First stop band for sound in a laminate of six layers

Longitudinal waves cross an infinite laminate of period 1, obeying −(p u′)′ = λ w u with λ = (2πν)². Its layers have thicknesses d = 0.15, 0.05, 0.15, 0.1, 0.1 and 0.45, moduli p = 10, 10, 4, 20, 4 and 2, and densities w = 1.5, 8, 1.5, 3, 8 and 8. Bound the frequencies ν₁ and ν₂ at the edges of the first gap.

Bounds are rounded outwards (lower ones down, upper ones up). Percentages come from the printed numbers, and those after “at least” are rounded down.

The edges are the two lowest antiperiodic eigenvalues λⱼ = 1/xⱼ, and by Hadamard's theorem the period's transfer matrix has (2 + tr T)/4 = Π(1 − λxⱼ). A layer with r = d/p, m = wd and φ² = λrm multiplies (u, pu′) by [[cos φ, r sin φ/φ], [−λm sin φ/φ, cos φ]]. The running product T is a power series with exact rational coefficients, shown here cut short and rounded:

through layer | r | m | T₁₁ | T₁₂ | T₂₁ | T₂₂
1 | 0.015 | 0.225 | 1 − 0.0016875λ + 4.7461×10⁻⁷λ² | 0.015 − 8.4375×10⁻⁶λ | −0.225λ + 0.00012656λ² | 1 − 0.0016875λ + 4.7461×10⁻⁷λ²
2 | 0.005 | 0.4 | 1 − 0.0038125λ + 3.3366×10⁻⁶λ² | 0.02 − 3.3542×10⁻⁵λ | −0.625λ + 0.0011599λ² | 1 − 0.0086875λ + 7.7038×10⁻⁶λ²
3 | 0.0375 | 0.225 | 1 − 0.031469λ + 9.8842×10⁻⁵λ² | 0.0575 − 0.00049643λ | −0.85λ + 0.0049708λ² | 1 − 0.017406λ + 6.1195×10⁻⁵λ²
4 | 0.005 | 0.3 | 1 − 0.036469λ + 0.00014845λ² | 0.0625 − 0.00062784λ | −1.15λ + 0.015124λ² | 1 − 0.035406λ + 0.00022759λ²
5 | 0.025 | 0.8 | 1 − 0.075219λ + 0.0010037λ² | 0.0875 − 0.0022213λ | −1.95λ + 0.058466λ² | 1 − 0.095406λ + 0.0012673λ²
6 | 0.225 | 3.6 | 1 − 0.91897λ + 0.13119λ² | 0.3125 − 0.089500λ | −5.55λ + 1.6050λ² | 1 − 0.81541λ + 0.11777λ²

The full, unrounded product has
(2 + tr T)/4 ≈ 1 − 0.43359375 λ + 0.06223923 λ² − 0.003552498 λ³ + 0.0001078790 λ⁴ − 2.024528×10⁻⁶ λ⁵ + …

The xⱼ are the Green's operator's eigenvalues, all positive, and Newton's identities give its traces sₙ = Σ xⱼⁿ:
s₁ = Σr Σm/4 = 0.3125×5.55/4 = 0.43359375
s₂ ≈ 0.43359375 s₁ − 0.06223923 × 2 ≈ 0.06352508
s₃ ≈ 0.43359375 s₂ − 0.06223923 s₁ + 0.003552498 × 3 ≈ 0.01121503
s₄ ≈ 0.43359375 s₃ − 0.06223923 s₂ + 0.003552498 s₁ − 0.0001078790 × 4 ≈ 0.002017840
s₅ ≈ 0.43359375 s₄ − 0.06223923 s₃ + 0.003552498 s₂ − 0.0001078790 s₁ + 2.024528×10⁻⁶ × 5 ≈ 0.0003659277

Since x₁ ≤ s₁, ν₁ ≥ 0.241 (Lyapunov, Krein). The ratio sₙ/sₙ₋₁ bounds x₁ from below, being a weighted mean of the xⱼ. Likewise the roots of (s₃ − xs₂)(s₅ − xs₄) = (s₄ − xs₃)² are Ritz values, and bound x₁ and x₂ from below. From these s₂ to s₅, x² − 0.255740x + 0.0133851 ≈ 0, so x₁ ≥ 0.18232 and x₂ ≥ 0.0734. Each leaves less of s₅ for the other: x₁⁵ + x₂⁵ ≤ s₅, with x₂ ≤ x₁, gives x₁ ≤ 0.20520 and x₂ ≤ 0.176. The exact traces confirm all four. Without rounding, in terms of ν = 1/(2π√x), and ending at other traces, against a true gap of about 0.03304 (uncertified, from the roots of 2 + tr T):

last trace | ν₁ | ν₂ | share of the gap proved
1 | ≥ 0.241 | ≥ 0.341 | none
2 | [0.317, 0.416] | ≥ 0.376 | none
3 | [0.336, 0.379] | ≥ 0.377 | none
4 | [0.345, 0.375] | [0.379, 1.253] | 12.1%
5 | [0.351, 0.373] | [0.380, 0.588] | 21.2%
6 | [0.3587, 0.3682] | [0.385, 0.421] | 50.8%
7 | [0.3629, 0.3645] | [0.3940, 0.3994] | 89.3%
8 | [0.36357, 0.36374] | [0.39632, 0.39702] | 98.6%
9 | [0.363640, 0.363658] | [0.396645, 0.396732] | 99.8%

Nine traces take 47 ms and forbid 0.363658 < ν < 0.396645, a band 8.7% as wide as its central frequency. By their upper bounds, the two edges supply at least 44% and 37% of s₁, and 62% and 37% of s₃. The travel time is Σ√(rm) ≈ 0.0581 + 0.0447 + 0.0919 + 0.0387 + 0.141 + 0.900, so Bragg's condition gives ν ≈ 0.392, inside the gap.